¹⁷O in the p1/2–s1/2–d5/2 shell model with pairing and quadrupole forces, spin 5/2

¹⁷O is modelled as two protons and three neutrons outside an inert ¹²C core, in the finite basis of the orbits 0p1/2, 1s1/2 and 0d5/2 at ε = 0, 3.1 and 3.9 MeV. They interact only through isovector pairing of time-reversed states, with G = 0.6 MeV (so that a J = 0 pair in one orbit gains (j + ½)G), and the force −0.2 MeV·(r₁r₂/b²)² P₂(cos θ₁₂) between distinct nucleons, for oscillator orbitals of length b. Bound E, the lowest of the 164 levels with spin I = 5/2 and either parity.

After allowing for any numerical error, bounds are rounded outwards (lower ones down, upper ones up). Gaps come from the printed numbers.

Diagonal elements of the interaction V, in MeV:
p1/2–p1/2, J = 0, 1: −0.60, 0
p1/2–s1/2, J = 0, 1: 0, 0 (T = 0) and 0, 0 (T = 1)
p1/2–d5/2, J = 2, 3: 0, 0 (T = 0) and 0, 0 (T = 1)
s1/2–s1/2, J = 0, 1: −0.60, 0
s1/2–d5/2, J = 2, 3: 0.08, −0.40 (T = 0) and −0.08, 0.40 (T = 1)
d5/2–d5/2, J = 0…5: −2.36, −0.37, −0.06, 0.23, 0.28, −0.20
Between J = 0 pairs in p1/2, s1/2, d5/2, V ≈ [−0.60, −0.60, −1.04; −0.60, −0.60, −1.73; −1.04, −1.73, −2.36].

Average over all determinants of protons (p1/2)², neutrons (p1/2)² (s1/2)¹. Pair counts times means of the unrounded V, isospin 0 then 1, are 3·0 + 3·(−0.600) for p1/2–p1/2, with a mean of 0 for the other 4 pairs. With Σε = 3.1, this centroid, taken without regard to spin, is 1.30.

H is the sum over 10 pairs of V + (ε₁ + ε₂)/4, whose lowest eigenvalues, with their (J, T), are at least −2.392 (0⁺, 1), −0.001 (1⁺, 0), 0.196 (0⁺, 1) and 0.774 (0⁻, 0). So E ≥ 10·(−2.392) ≥ −23.92. By Sasaki's bound one pair state holds at most (5 − 1)/2 = 2 pairs, so filling the multiplets gives E ≥ 6·(−2.392) + 4·(−0.001) ≥ −14.36.

Minimizing ⟨H⟩ over two-body density matrices that obey necessary conditions gives a lower bound. Coupled to good angular momentum, the matrix has 30 entries, with ⟨I²⟩ = 35/4 (which fixes the spin only on average) and ⟨T²⟩ ≥ 3/4. D, Q and G require ⟨O†O⟩ ≥ 0 for O = aa, a†a† and a†a, and T1 and T2 require ⟨O†O + OO†⟩ ≥ 0 for a†a†a† and a†a†a, in blocks labelled by the rank, parity and isospin of O. Where a row's optimum clearly violates a block not yet imposed, one is named.
conditions | blocks, largest size | E ≥ | gap | violated eigenvalue | time
D | 16, 3 | −12.59 | 364% | G(1⁺, 0): −1.6 | 20 ms
DQ | 32, 3 | −12.57 | 363% | G(1⁺, 0): −1.5 | 30 ms
DG | 36, 3 | −0.28 | 45% | T2(1/2⁻, 3/2): −0.071 | 40 ms
DQG | 52, 3 | −0.28 | 45% | T2(1/2⁻, 3/2): −0.071 | 50 ms
+T1 | 75, 8 | −0.28 | 45% | T2(1/2⁻, 3/2): −0.071 | 90 ms
+T2 | 102, 24 | 0.43 | 26% | – | 0.2 s
From above, diagonalization in the better parity sector (269 states, 30 ms) gives 1.45. So 0.43 ≤ E ≤ 1.45 MeV, with the lower bound from the +T2 row, whose own certificate isn't printed. Gaps to that upper bound are shares of 3.86 MeV, the depth of V's lowest eigenvalue.

In the trial state, the DQG certificate's squares make up its gap of 1.73 MeV (G 92%, D 8%). Of its 20 G blocks, these matter most. Listed, from unrounded values, are the lowest eigenvalue at the DQ optimum, the MeV lost if the block is dropped, its squares' value in the trial state, and the main transitions in its leading square.
block | eigenvalue | loss | value | transitions
(1⁺, 0) | −1.50 | 1.3 | 0.10 | 87% s1/2→s1/2, 10% p1/2→p1/2
(2⁻, 0) | −0.45 | 0.46 | 0.09 | 95% d5/2→p1/2, 5% p1/2→d5/2
(1⁻, 0) | −1.03 | 0.40 | 0.05 | 92% s1/2→p1/2, 8% p1/2→s1/2
(3⁻, 0) | −0.45 | 0.38 | 0.13 | 93% d5/2→p1/2, 7% p1/2→d5/2
(0⁻, 0) | −1.03 | 0.24 | 0.01 | 94% s1/2→p1/2, 6% p1/2→s1/2
(1⁺, 1) | −0.20 | 0.084 | 0.75 | 98% d5/2→d5/2
(0⁺, 1) | −0.11 | 0.025 | 0.05 | 97% p1/2→p1/2
(3⁺, 0) | −0.33 | 0.022 | 0.33 | 95% d5/2→d5/2

The orbits' occupations (uncertified), and the number of pairs in the fullest J = 0 isotriplet:
optimum | p1/2 | s1/2 | d5/2 | pairs
DQ | 2.00 | 0.97 | 2.03 | 7.71
DQG | 3.34 | 0.54 | 1.12 | 2.79
+T1 | 3.34 | 0.54 | 1.12 | 2.79
+T2 | 3.50 | 0.45 | 1.05 | 2.74
diagonalization | 3.78 | 0.08 | 1.14 | 2.88

The lowest level of each of these spins, with the same H, has these two lower bounds and upper bound:
I | DQG | +T2 | E ≤
1/2 | −0.94 | −0.64 | 0.67
3/2 | −0.74 | −0.29 | 4.91
5/2 | −0.28 | 0.43 | 1.45
7/2 | 0.71 | 1.60 | 5.26
9/2 | 2.12 | 3.23 | 6.44
11/2 | 3.99 | 5.31 | 6.44
13/2 | 6.36 | 7.88 | 10.99
These figures can't order I = 3/2 or 5/2 against I = 1/2. Above the I = 1/2 level, I = 7/2 lies at 0.93 to 5.90, I = 9/2 lies at 2.56 to 7.08 and I = 11/2 lies at 4.64 to 7.08 MeV, and I = 13/2 lies above it too.